How much do the electrons of Hf²¹⁺ repel?

Hf²¹⁺ (antimony-like hafnium) has 51 electrons and a fixed nucleus, with H = Σᵢ(−½∇ᵢ² − 72/rᵢ) + W (continuum, nonrelativistic, atomic units), where W sums 1/rᵢⱼ over 1275 pairs. Bound ⟨W⟩ and ⟨Σ1/rᵢ⟩ in an exact ground state, of energy E.

Bounds are rounded outwards (lower ones down, upper ones up). The gap and percentages come from the printed numbers.

The Hartree–Fock determinant [Kr] 4d¹⁰ 4f⁵ ⁶H° gives E ≤ −14148. So for any number t, a lower bound L on H + tW gives, in the ground state, t⟨W⟩ ≥ L − E ≥ L + 14148. Smearing the 51 electrons to Gaussians of width s lowers their repulsion, and their difference from a screening charge (charges q shaped like exp(−r²/a²)) has a positive Coulomb energy. Dropping that square gives Onsager's inequality W ≥ Σᵢu(rᵢ) − D, with u(r) = maxₛ[Σq erf(r/√(a² + s²))/r − 1/(√(2π)s)] and D = ΣΣqq′/√(π(a² + a′²)). That leaves independent electrons, whose lowest levels we add up. At t = 0, (q, a) = (1.6, 0.02), (5.9, 0.058), (16, 0.15), (27.2, 0.41) gives D ≤ 4399.86 (the unrounded sum of self-energies near 51.1, 239, 681, 720 and cross terms near 174, 191, 120, 662, 437, 1125). At a few radii, with one term for each Gaussian and the smeared electron's self-energy last, adding the terms as rounded:

r | best s | u(r) | screened charge 72 − ru
0.01 | 0.014 | 70 + 111 + 120 + 75 − 28 = 348 | 68.5
0.02 | 0.016 | 58 + 107 + 119 + 75 − 25 = 334 | 65.3
0.05 | 0.026 | 31.0 + 86.6 + 114.5 + 74.3 − 15.3 = 291.1 | 57.4
0.1 | 0.040 | 16.0 + 56.4 + 102.0 + 73.1 − 10.0 = 237.5 | 48.3
0.2 | 0.067 | 8.0 + 29.5 + 73.2 + 68.5 − 6.0 = 173.2 | 37.4
0.5 | 0.15 | 3.20 + 11.80 + 31.97 + 48.67 − 2.66 = 92.98 | 25.5
1 | 0.37 | 1.60 + 5.90 + 15.99 + 26.92 − 1.08 = 49.33 | 22.7

Lower bounds on the filled levels of −½∇² − 72/r + u are 1s² −2260.29, 2s² −393.05, 2p⁶ −378.85, 3s² −108.26, 3p⁶ −101.47, 3d¹⁰ −88.44, 4s² −38.80, 4p⁶ −35.86, 4d¹⁰ −30.40, 4f⁵ −23.23, so E ≥ −10002.43 − 4399.86 ≥ −14403. That gap, 255 or 1.8% of the upper bound's size, gets divided by t, so t can't be small, while a large t distorts the atom.

The ground state's kinetic energy is |E| (virial theorem), so rescaling it gives the sharper 2|E| − t⟨W⟩ ≤ 2√(|E||L|). As |E| − √(|E||L|) grows with |E| here, 14148 may stand for |E|. The table shows both versions.

t | L | ⟨W⟩, plain | ⟨W⟩, rescaled
−1 | −19278 | ≤ 5130 | ≤ 4734
−0.95 | −18999 | ≤ 5107 | ≤ 4731
−0.7 | −17655 | ≤ 5010 | ≤ 4733
−0.5 | −16648 | ≤ 5000 | ≤ 4797
−0.3 | −15702 | ≤ 5180 | ≤ 5046
−0.2 | −15252 | ≤ 5520 | ≤ 5417
−0.1 | −14819 | ≤ 6710 | ≤ 6633
0.1 | −14004 | ≥ 1440 | ≥ 1443
0.2 | −13624 | ≥ 2620 | ≥ 2644
0.3 | −13268 | ≥ 2933 | ≥ 2980
0.5 | −12615 | ≥ 3066 | ≥ 3153
0.7 | −12052 | ≥ 2994 | ≥ 3114
1 | −11388 | ≥ 2760 | ≥ 2909

At t = −0.95, with u and D multiplied by 0.05, (q, a) = (1.8, 0.02), (6.5, 0.058), (16.9, 0.13), (26.1, 0.28) gives 0.05D ≤ 300.99 (the unrounded sum of self-energies near 3.23, 14.5, 43.8, 48.5 and cross terms near 10.8, 13.0, 9.44, 43.5, 33.5, 80.6) and, per electron, the lower bounds 1s² −2571.75, 2s² −632.35, 2p⁶ −631.45, 3s² −276.96, 3p⁶ −276.45, 3d¹⁰ −275.50, 4s² −154.35, 4p⁶ −154.06, 4d¹⁰ −153.55, 4f⁵ −152.90, so H + tW ≥ −18697.58 − 300.99 ≥ −18999. Hence ⟨W⟩ ≤ 2(14148 − √(14148 × 18999))/(−0.95) ≤ 4731.

At t = 0.5, with u and D multiplied by 1.5, (q, a) = (2, 0.022), (7.3, 0.069), (18.6, 0.2), (20.4, 0.7) gives 1.5D ≤ 5041.39 (the unrounded sum of self-energies near 109, 462, 1035, 356 and cross terms near 341, 313, 98.6, 1086, 358, 882) and, per electron, the lower bounds 1s² −2151.86, 2s² −316.90, 2p⁶ −297.54, 3s² −59.75, 3p⁶ −51.53, 3d¹⁰ −35.83, 4s² −8.45, 4p⁶ −5.69, 4d¹⁰ −1.08, 5s² −0.39, 5p³ −0.16, so H + tW ≥ −7572.84 − 5041.39 ≥ −12615. Hence ⟨W⟩ ≥ 2(14148 − √(14148 × 12615))/0.5 ≥ 3153.

So 3153 ≤ ⟨W⟩ ≤ 4731, around the determinant's 4252. The width is 37% of that value and 6.2 times the energy gap, and rescaling removed 18% of the plain interval. The virial theorem also gives 72⟨Σ1/rᵢ⟩ = ⟨W⟩ + 2|E|, so ⟨Σ1/rᵢ⟩ is between (3153 + 28296)/72 ≥ 436 and (4731 + 28806)/72 ≤ 466. The determinant has 2 × 71.5 + 2 × 16.7 + 6 × 16.8 + 2 × 6.4 + 6 × 6.4 + 10 × 6.3 + 2 × 2.9 + 6 × 2.8 + 10 × 2.6 + 5 × 2.4 ≈ 452, subshell by subshell. The ratio of repulsion to nuclear attraction, ⟨W⟩/(⟨W⟩ + 2|E|), lies between 0.098 and 0.144.